A one-dimensional cluster A₂B₂ with contact forces

The real line holds two bosons A of mass 2 and two bosons B of mass 1. H = Σpᵢ²/2mᵢ + Σgᵢⱼδ(xᵢ − xⱼ) over six pairs (ħ = 1), where g(AA) = 0, g(AB) = −1 and g(BB) = 2. Is A₂B₂ stable, and where is the bottom E of its spectrum?

Decimal bounds, including those on the margin of stability, are rounded outwards (lower ones down, upper ones up). Percentages come from the printed bounds.

A pair of reduced mass μ has the cusp exp(−κ|x|), with κ = −μg: κ(AA) = 0 × 1 = 0, κ(AB) = 1 × 2/3 = 2/3 and κ(BB) = −2 × 1/2 = −1. So AB is bound at −½ × 2/3 × 1 = −1/3.

Hall–Post: the internal kinetic energy is the sum of the pairs' relative ones with weights (mᵢ + mⱼ)/6, and each weight divides that pair's energy. Dropping the BB repulsion leaves E ≥ −4 × (1/3)/(1/2) = −8/3 ≥ −2.6667.

Barta: E is at least the least Hψ/ψ of any positive ψ. The product ψ of the six cusps cancels every δ, and decays in each gap at the rate a = Σκ of the pairs spanning it. With vᵢ = −∂ᵢ ln ψ/mᵢ, the four orderings up to reflection have
ordering | a | v | Hψ/ψ = −Σ½mv² | probability
AABB | 4/3, 8/3, 1/3 | −2/3, −2/3, 7/3, 1/3 | −4/9 − 4/9 − 49/18 − 1/18 = −11/3 | 1/26
ABAB | 4/3, 1/3, 1/3 | −2/3, 1, 0, 1/3 | −4/9 − 1/2 − 1/18 = −1 | 4/13
ABBA | 4/3, 1/3, 4/3 | −2/3, 1, −1, 2/3 | −4/9 − 1/2 − 1/2 − 4/9 = −17/9 | 1/26
BAAB | 1/3, 1/3, 1/3 | −1/3, 0, 0, 1/3 | −1/18 − 1/18 = −1/9 | 8/13
The least value, in AABB, proves E ≥ −11/3 ≥ −3.6667. The probabilities go as 1/Πa, halved for ABBA and BAAB with no separate mirror image, and averaging gives E ≤ −23/39 ≤ −0.5897.

The v need not be a gradient. Squaring ∂ᵢ + mᵢvᵢ proves E ≥ −max Σ½mv² whenever the separation speeds of two neighbours, before and after their exchange, add up to at least −2g: 0 for AA, 2 for AB and −4 for BB. The optimum rounds to this, with v reversed and negated in mirror images.
ordering | v | Σ½mv²
AABB | −0.35, −0.35, 1.4, 0 | 1.225
ABAB | −0.82, 0.07, 0.32, 0.96 | 1.23805
ABBA | −0.46, 0.9, −0.91, 0.45 | 1.23315
BAAB | −1.11, 0, 0, 1.11 | 1.2321
In AABB, for instance, AA has 2 × 0 = 0, AB has 1.75 + 0.25 = 2 with ABAB and BB has 2 × (−1.4) = −2.8. Hence E ≥ −1.23805.

For an upper bound, let the rate in a gap depend freely on the two groups that it separates: a = 1.3 for A–AB₂, 0.74 for B–A₂B, 2.3 for A₂–B₂ and 0.85 for AB–AB.
ordering | probability | v | Σ½mv² | contacts Σga
AABB | 0.1459 | −0.65, −0.5, 1.56, 0.74 | 2.163 | −2.3 + 1.48 = −0.82
ABAB | 0.3949 | −0.65, 0.45, 0.055, 0.74 | 0.8006 | −1.3 − 0.85 − 0.74 = −2.89
ABBA | 0.1124 | −0.65, 0.45, −0.45, 0.65 | 1.048 | −1.3 + 1.7 − 1.3 = −0.9
BAAB | 0.3468 | −0.74, −0.055, 0.055, 0.74 | 0.5537 | −0.74 − 0.74 = −1.48
The unrounded entries give E ≤ −0.9337, and sums of 3, 8 and 24 such functions, with identical particles told apart and then symmetrized, give −0.9704, −0.9966 and −1.0053 (0.90 s).

Against E ≤ −1.0053, relative gaps are 165% for Hall–Post, 265% for Barta and 23% for the unrounded v, whose bound is −1.2317 (7 ms). Dropping the BB repulsion lowers that to −1.693. Uncertified, the optimum's multipliers (and the trial state) give probability 0.295 (0.404) to ABAB, 0.219 (0.293) to BAAB and 0.332 (0.208) to AABB, the trial state's three likeliest orderings, while ⟨δ⟩ is 0.48 (0.51) for AA, 0.62 (0.58) for AB and under 0.01 (0.16) for BB.

The same bound on the fragments gives thresholds of at least −0.7640 for B + A₂B, −2/3 for AB + AB, at least −0.5359 for A + AB₂ and 0 for A₂ + B₂. So A₂B₂ is stable, by at least 0.2413, or about 24% of |E|.